Lattice gas on the close-packed bilayer, with a hard core, V₃, V₃′ and V₄

The infinite close-packed bilayer consists of the integer points (x, y, z) with z = 0 or 1 and x − y ≡ z mod 3, with metric R² = x² + xy + y² + 2z². Each site has an occupation n = 0 or 1, and H = Σ V nᵢnⱼ, counting each pair once, with couplings labelled by symmetry class. No two particles may form a pair of class 1, 1′ or 2.

class | R² | example | pairs per site
1 | 3 | (0,0,0) to (1,1,0), Δz = 0 | 3
1′ | 3 | (0,0,0) to (1,0,1), Δz = ±1 | 3/2
2 | 6 | (0,0,0) to (0,2,1) | 3/2
3 | 9 | (0,0,0) to (3,0,0), Δz = 0 | 3
3′ | 9 | (0,0,0) to (2,1,1), Δz = ±1 | 3
4 | 12 | (0,0,0) to (2,2,0) | 3

Bound the least energy per site E₀ at each density θ from 0 to close packing, for (V₃, V₃′, V₄) = (3, 2, −2), (2, −1, 1), (5, 4, 5), (5, 2, 4), (10, 10, 7) and (5, 4, 2).

With spatial averages θ = ⟨n⟩ and P = ⟨nᵢnⱼ⟩, the energy per site is E = 3V₃P₃ + 3V₃′P₃′ + 3V₄P₄. An inequality that holds in every state of a small cluster can be averaged over all the cluster's symmetry images. That makes it a linear constraint on these moments in any configuration, periodic or not. Below, a, b, c, … are the values on a cluster's sites, in order, and brackets give the classes of their pairs. Coexisting domains of two structures attain the chord between their points (θ, E). Kanamori's method proves a chord to be E₀ by writing E minus the chord as a sum of nonnegative terms.

For (3, 2, −2), E = 9P₃ + 6P₃′ − 6P₄. A search of periodic cells suggests these structures, with moments (θ, P₃, P₃′, P₄):
I: the empty lattice; (0, 0, 0, 0); E = 0
II: particles only at (1,0,1), with periods (2,2,0), (−2,4,0) (8-site cell); (1/8, 0, 0, 1/8); E = −3/4
III: particles only where 4x − y ≡ 0, 7 mod 18 (12-site cell); (1/6, 0, 1/12, 1/18); E = 1/6

On the right triangle a (0,0,0), b (2,2,0), c (1,0,1) [ac excluded; bc in class 3′; ab in 4], the integer N = a−b+c has ⟨N⟩ = θ and ⟨N²⟩ = 3θ − 2P₃′ − 2P₄, so N(N−1) ≥ 0 gives L₁ = θ − P₃′ − P₄ ≥ 0.
Chord I–II is exact, as E + 6θ = 6L₁ + 9P₃ + 12P₃′ ≥ 0.
On the 8-site cluster a (0,0,0), b (1,1,0), c (−1,2,0), d (0,3,0), e (1,0,1), f (−1,1,1), g (2,1,1), k (0,2,1) [ab, ac, ae, af, ak, bc, bd, be, bf, bg, bk, cd, ce, cf, ck, dg, dk, ef, eg, ek, fk, gk excluded; ad, fg in 3; ag, cg, de, df in 3′], N = a+b+c+d+e+f+g+k has ⟨N⟩ = 8θ and ⟨N²⟩ = 8θ + 4P₃ + 8P₃′, so (N−1)(N−2) ≥ 0 gives L₂ = 1 − 8θ + 2P₃ + 4P₃′ ≥ 0.
On the tetrahedron a (1,−2,0), b (0,0,0), c (2,2,0), d (1,0,1) [ab, ad, bd excluded; cd in 3′; bc in 4; ac in a further class 7, with R² = 21], N = a+b−c+d has ⟨N⟩ = 2θ and ⟨N²⟩ = 4θ − 2P₃′ − 2P₄ − 2P₇, so N(N−1) ≥ 0 gives θ − P₃′ − P₄ − P₇ ≥ 0. On the tetrahedron a (2,−4,0), b (−3,0,0), c (1,1,0), d (0,−1,1) [ad, bd, cd in 3′; ab, ac, bc in 7], N = a+b+c−d has ⟨N⟩ = 2θ and ⟨N²⟩ = 4θ − 6P₃′ + 6P₇, so N(N−1) ≥ 0 gives θ − 3P₃′ + 3P₇ ≥ 0. Adding these two with weights 3 and 1 cancels P₇ and leaves L₃ = 4θ − 6P₃′ − 3P₄ ≥ 0.
Chord II–III is not proved: E − (22θ − 18/5) = (18/5)L₁ + (18/5)L₂ + (4/5)L₃ + (9/5)P₃ ≥ 0 falls 1/10 short, at moments (3/20, 0, 1/20, 1/10) for which no structure was found.
On the regular octahedron a (0,0,0), b (1,1,0), c (−1,2,0), d (1,0,1), e (−1,1,1), f (0,2,1) [all pairs excluded], only one particle fits, so L₄ = 1 − 6θ ≥ 0.
Also 1/6 − θ = (1/6)L₄, so III is close-packed.

A linear program at fixed θ also bounds E₀, starting from the range that the one-site moment leaves each term alone (Fréchet's inequalities). The table gives its bound at the θ of II and III as larger clusters are admitted, and the worst gap there, relative to |E| = 3/4 of II.

θ | 1/8 | 1/6 | gap
each term alone (Fréchet) | −3/4 | −1 | 156%
plus L on ≤ 3 sites | −3/4 | −1 | 156%
plus L on ≤ 4 sites | −3/4 | −1 | 156%
plus L on ≤ 6 sites | −3/4 | −1 | 156%
plus L on ≤ 8 sites | −3/4 | 1/6 | 0

For (2, −1, 1), E = 6P₃ − 3P₃′ + 3P₄. The candidates are:
I: θ = 0, E = 0
IV: particles only where x − 2y ≡ 0 mod 7 (14-site cell); (1/7, 0, 1/14, 0); E = −3/14
III: θ = 1/6, E = −1/12

On (0,0,0), (−1,2,0), (2,1,1) [ab excluded; ac, bc in 3′], (a+b−c)(a+b−c−1) ≥ 0 gives L₅ = θ − 2P₃′ ≥ 0.
Chord I–IV is exact, as E + (3/2)θ = (3/2)L₅ + 6P₃ + 3P₄ ≥ 0.
On a (1,−2,0), b (2,−1,0), c (0,0,0), d (3,0,0), e (1,1,0), f (−1,2,0), g (1,0,1) [ab, ac, ag, bc, bd, be, bg, ce, cf, cg, de, dg, ef, eg, fg excluded; ae, bf, cd in 3; ad, af, df in 4], N = a+b+c+d+e+f+g has ⟨N⟩ = 7θ and ⟨N²⟩ = 7θ + 6P₃ + 6P₄, so (N−1)(N−2) ≥ 0 gives L₆ = 1 − 7θ + 3P₃ + 3P₄ ≥ 0.
Chord IV–III is exact, as E − ((11/2)θ − 1) = (3/2)L₅ + L₆ + 3P₃ ≥ 0.
So at chemical potential μ the ground state has θ = 1/7 for −3/2 < μ < 11/2. At θ = 1/7 the linear program's bound, with Fréchet's inequalities always kept, drops from −3/14 to −2/7 without L₅. No other single L matters there.

For (5, 4, 5), E = 15P₃ + 12P₃′ + 15P₄. The candidates are:
I: θ = 0, E = 0
V: particles only where 3x + 2y − z ≡ 0 mod 11 (22-site cell); (1/11, 0, 0, 0); E = 0
VI: particles only at (0,0,0), (4,0,1), with periods (1,4,0), (6,−3,0) (18-site cell); (1/9, 0, 1/54, 0); E = 2/9
IV: θ = 1/7, E = 6/7
VII: particles only where 3x + y − z ≡ 0 mod 6 (12-site cell); (1/6, 1/18, 1/18, 0); E = 3/2

Chord I–V is exact, as E = 15P₃ + 12P₃′ + 15P₄ ≥ 0.
On a (1,−2,0), b (2,−1,0), c (0,0,0), d (3,0,0), e (−2,1,0), f (1,1,0), g (−1,2,0), k (2,2,0), l (0,3,0), m (2,−2,1), o (0,−1,1), p (3,−1,1), r (1,0,1), s (−1,1,1), t (2,1,1), u (0,2,1), add these lines, whose means follow the arrows:
  2(a + m) − (k + l) − 2(b + c + d + e + f + g + o + p + r + s + t + u) → −22θ
  4(ef + gk) + 2(bg + cd + dl + op + ou + pu + st) + bk + cl + ms − 2af → 23P₃
  2(bs + bu + cp + ct + du + er + eu + fo + go + gt) + ap + as + kp + kr + lr + ls − 2fm → 24P₃′
  4el + 2(be + dg + ot + ps) + bl + ck → 14P₄
  2(do + ds + gp) + ks + lp − 2(at + au + em + gm) → 0, in a further class 5, with R² = 15
  2et + lo − 3km → 0, in a further class 6, with R² = 18
  4ek + 2de − 3(ak + al) → 0, in class 7
  2ep + ko − 3lm → 0, in a further class 7′, with R² = 21
Over 157 allowed states the least sum is −2, so L₇ = 2 − 22θ + 23P₃ + 24P₃′ + 14P₄ ≥ 0.
Chord V–VI is exact, as E − (11θ − 1) = (1/2)L₇ + (7/2)P₃ + 8P₄ ≥ 0.
On a (2,−1,0), b (0,0,0), c (3,0,0), d (1,1,0), e (−1,2,0), f (2,2,0), g (0,3,0), k (1,0,1), l (2,1,1), m (0,2,1) [ab, ac, ad, ak, al, bd, be, bk, bm, cd, cf, ck, cl, de, df, dg, dk, dl, dm, eg, ek, em, fg, fl, fm, gl, gm, kl, km, lm excluded; ae, af, bc, bg, cg, ef in 3; am, bl, cm, el, fk, gk in 3′; ag, bf, ce in 4], N = a+b+c+d+e+f+g+k+l+m has ⟨N⟩ = 10θ and ⟨N²⟩ = 10θ + 12P₃ + 12P₃′ + 6P₄, so (N−1)(N−2) ≥ 0 gives L₈ = 1 − 10θ + 6P₃ + 6P₃′ + 3P₄ ≥ 0.
Chord VI–IV is exact, as E − (20θ − 2) = 2L₈ + 3P₃ + 9P₄ ≥ 0.
Chord IV–VII is exact, as E − (27θ − 3) = L₆ + 2L₈ + 6P₄ ≥ 0.
So θ = 1/11 for 0 < μ < 11, θ = 1/9 for 11 < μ < 20 and θ = 1/7 for 20 < μ < 27. At θ = 1/6 the linear program's bound drops from 3/2 to 17/12 without L₆. No other single L matters there.

For (5, 2, 4), E = 15P₃ + 6P₃′ + 12P₄. The candidates are:
I: θ = 0, E = 0
V: θ = 1/11, E = 0
VI: θ = 1/9, E = 1/9
IV: θ = 1/7, E = 3/7
III: θ = 1/6, E = 7/6

Chord I–V is exact, as E = 15P₃ + 6P₃′ + 12P₄ ≥ 0.
Chord V–VI is exact, as E − ((11/2)θ − 1/2) = (1/4)L₇ + (37/4)P₃ + (17/2)P₄ ≥ 0.
Chord VI–IV is exact, as E − (10θ − 1) = L₈ + 9P₃ + 9P₄ ≥ 0.
Chord IV–III is exact, as E − (31θ − 4) = 3L₆ + L₈ ≥ 0.
So θ = 1/11 for 0 < μ < 11/2, θ = 1/9 for 11/2 < μ < 10 and θ = 1/7 for 10 < μ < 31. At θ = 1/6 the linear program's bound drops from 7/6 to 11/12 without L₆. No other single L matters there.

For (10, 10, 7), E = 30P₃ + 30P₃′ + 21P₄. The candidates are:
I: θ = 0, E = 0
V: θ = 1/11, E = 0
VI: θ = 1/9, E = 5/9
VII: θ = 1/6, E = 10/3

Chord I–V is exact, as E = 30P₃ + 30P₃′ + 21P₄ ≥ 0.
Chord V–VI is exact, as E − ((55/2)θ − 5/2) = (5/4)L₇ + (5/4)P₃ + (7/2)P₄ ≥ 0.
Chord VI–VII is exact, as E − (50θ − 5) = 5L₈ + 6P₄ ≥ 0.
So θ = 1/11 for 0 < μ < 55/2 and θ = 1/9 for 55/2 < μ < 50.

For (5, 4, 2), E = 15P₃ + 12P₃′ + 6P₄. The candidates are:
I: θ = 0, E = 0
V: θ = 1/11, E = 0
VI: θ = 1/9, E = 2/9
III: θ = 1/6, E = 4/3

Chord I–V is exact, as E = 15P₃ + 12P₃′ + 6P₄ ≥ 0.
On a (1,−2,0), b (−1,−1,0), c (2,−1,0), d (0,0,0), e (3,0,0), f (−2,1,0), g (1,1,0), k (−1,2,0), l (2,2,0), m (0,3,0), o (2,−2,1), p (0,−1,1), r (3,−1,1), s (1,0,1), t (−1,1,1), u (2,1,1), v (0,2,1), add:
  −(c + d + f + g + k + m + p + s + t + u + v) → −11θ
  bk + ck + dm + fg + kl + ot + pv + rv + tu → 9P₃
  at + ct + cv + du + ev + fs + fv + gp + kp + ku + ms + mt → 12P₃′
  cf + cm + fm + pu → 4P₄
  fu + mp − (br + lo) → 0, in class 6
  bm + fl − (al + be) → 0, in class 7
Over 198 allowed states the least sum is −1, so L₉ = 1 − 11θ + 9P₃ + 12P₃′ + 4P₄ ≥ 0.
Chord V–VI is exact, as E − (11θ − 1) = L₉ + 6P₃ + 2P₄ ≥ 0.
Chord VI–III is exact, as E − (20θ − 2) = 2L₈ + 3P₃ ≥ 0.
So θ = 1/11 for 0 < μ < 11 and θ = 1/9 for 11 < μ < 20.

The searches whose results were kept took 0.4 s, with candidate clusters and inequalities already listed.